Grand potential of free fermions on the checkerboard lattice with two types of bond at T = 1

The infinite checkerboard lattice has sites A and B in each cell (r₁,r₂). With a bare letter meaning cell 0, the bonds of type 1 are the translates of A–A(1,0), A–B, A–B(1,0), A–B(0,−1) and A–B(1,−1); those of type 2 are the translates of B–B(0,1). Spinless fermions hop with the one-particle matrix h, whose elements are −2 on type 1 and −1 on type 2, at zero chemical potential. With Boltzmann's constant 1, bound W = −T ln 2 − Ω, where Ω is the grand potential per site.

Bounds are rounded outwards (lower ones down, upper ones up), and the gaps between them come from the printed numbers. The factor by which the site weights grow is rounded up to a multiple of 1/2.

Over h's eigenvalues ε, Ω = ⟨ε⟩/2 − T⟨ln 2cosh(ε/2T)⟩. So W is the mean of g(x) = ln cosh((1/2)√x) over the spectrum of x = h². As a sum of T ln(1 + x/ν²) over Matsubara frequencies ν, g has derivatives of alternating sign. The absolute entries of h map the site weights (7, 6) to (76, 68), at most 23/2 times as much, so x ≤ 529/4.

Summing the squares in a row of hᵏ gives the diagonal of h²ᵏ.
At A, h²: 6×2² = 24; h⁴: 24² + 4×8² + 4×6² + 10×4² + 4×2² = 1152; h⁶: 6×96² + 80² + 2×48² + 4×40² + 4×36² + 2×32² + 4×30² + 4×16² + 4×12² + 8×8² + 4×4² + 4×2² = 85728.
At B, h²: 4×2² + 2×1² = 18; h⁴: 18² + 4×8² + 4×6² + 8×4² + 4×2² + 2×1² = 870; h⁶: 4×96² + 64² + 2×51² + 2×48² + 4×36² + 4×32² + 4×30² + 4×16² + 4×12² + 12×8² + 4×2² + 2×1² = 66036.

For k = 0, 1, …, the moments mₖ = ⟨xᵏ⟩ begin 1, 21, 1011, 75882, 6868515, 673702046, 68975871822, 7260198476916. The means of (529/4 − x)xᵏ begin 445/4, 7065/4, 231291/4, 6333759/2, 938636251/4, 40242447523/2.

A Gauss, Radau or Lobatto rule replaces the spectrum by a few weighted nodes with the same moments up to order K, fixing none, one or both ends of x's range as nodes. The others are the roots of a polynomial that is orthogonal under the weight which vanishes at those ends. The rule integrates a Hermite interpolant of g, whose remainder has one sign, so rules with a node at 0 give lower bounds and the others upper bounds.
K = 1: Lobatto gives (445/529) g(0) + (84/529) g(529/4), so W ≥ 0.802.
   Gauss gives g(21), so W ≤ 1.609.
K = 2: Radau gives (190/337) g(0) + (147/337) g(337/7), so W ≥ 1.211.
   Radau gives 0.9560 g(1413/89) + 0.04403 g(529/4) ≈ 1.260 + 0.223, so W ≤ 1.483.
K = 3: Lobatto gives 0.43326 g(0) + 0.54216 g(32.74) + 0.024582 g(529/4) ≈ 0 + 1.177 + 0.124, so W ≥ 1.301.
   Gauss, from the roots of 190x² − 18217x + 190467, gives 0.8742 g(11.94) + 0.1258 g(83.94) ≈ 0.932 + 0.489, so W ≤ 1.421.
K = 4: Radau, from the roots of 21163x² − 2500819x + 43925583, gives 0.2915 g(0) + 0.6315 g(21.46) + 0.07700 g(96.71) ≈ 0 + 1.031 + 0.325, so W ≥ 1.356.
   Radau, from the roots of x² − 75.513x + 679.12, gives 0.822338 g(10.4356) + 0.1649 g(65.08) + 0.01275 g(529/4) ≈ 0.7901 + 0.5509 + 0.0645, so W ≤ 1.406.

Gaps are relative to the last row's midpoint, W ≈ 1.38, and some odd K are skipped.
K | W ≥ | W ≤ | gap/W
5 | 1.367 | 1.392 | 1.8%
6 | 1.374 | 1.387 | 0.94%
7 | 1.3768 | 1.3829 | 0.44%
8 | 1.3787 | 1.3818 | 0.22%
10 | 1.37989 | 1.38072 | 0.060%
12 | 1.38019 | 1.38043 | 0.017%
14 | 1.380266 | 1.380332 | 0.0048%
16 | 1.380287 | 1.380307 | 0.0014%
18 | 1.3802928 | 1.3802985 | 0.00041%
20 | 1.3802945 | 1.3802962 | 0.00012%
These rules and 20 exact moments took 0.2 s. The high-temperature series begins 21/8 − 337/64 + 12647/480 − 7784317/43008 ≈ −157.3, with growing terms. Over a range of T, K = 8 gives:
T | W ≥ | W ≤
4 | 0.592248 | 0.592249
2 | 0.981463 | 0.981506
1 | 1.3787 | 1.3818
1/2 | 1.653 | 1.676
1/4 | 1.799 | 1.846

Now reverse the hopping's sign on the A–B(1,0) and A–B(1,−1) bonds.
At A, h²: 6×2² = 24; h⁴: 24² + 4×8² + 10×4² + 8×2² = 1024; h⁶: 4×88² + 2×80² + 48² + 2×32² + 4×28² + 4×24² + 4×22² + 6×16² + 8×8² + 8×4² + 4×2² = 57696.
At B, h²: 4×2² + 2×1² = 18; h⁴: 18² + 4×8² + 8×4² + 8×2² + 2×1² = 742; h⁶: 4×88² + 4×28² + 4×22² + 2×19² + 6×16² + 12×8² + 4×4² + 4×2² + 2×1² = 39156.
The moments become 1, 21, 883, 48426, 3067939, 212453086, …, first differing at m₂. With the same K for both models, it takes K = 7 to prove that this raises Ω, by W ≤ 1.3766 against the old bound, W ≥ 1.3768.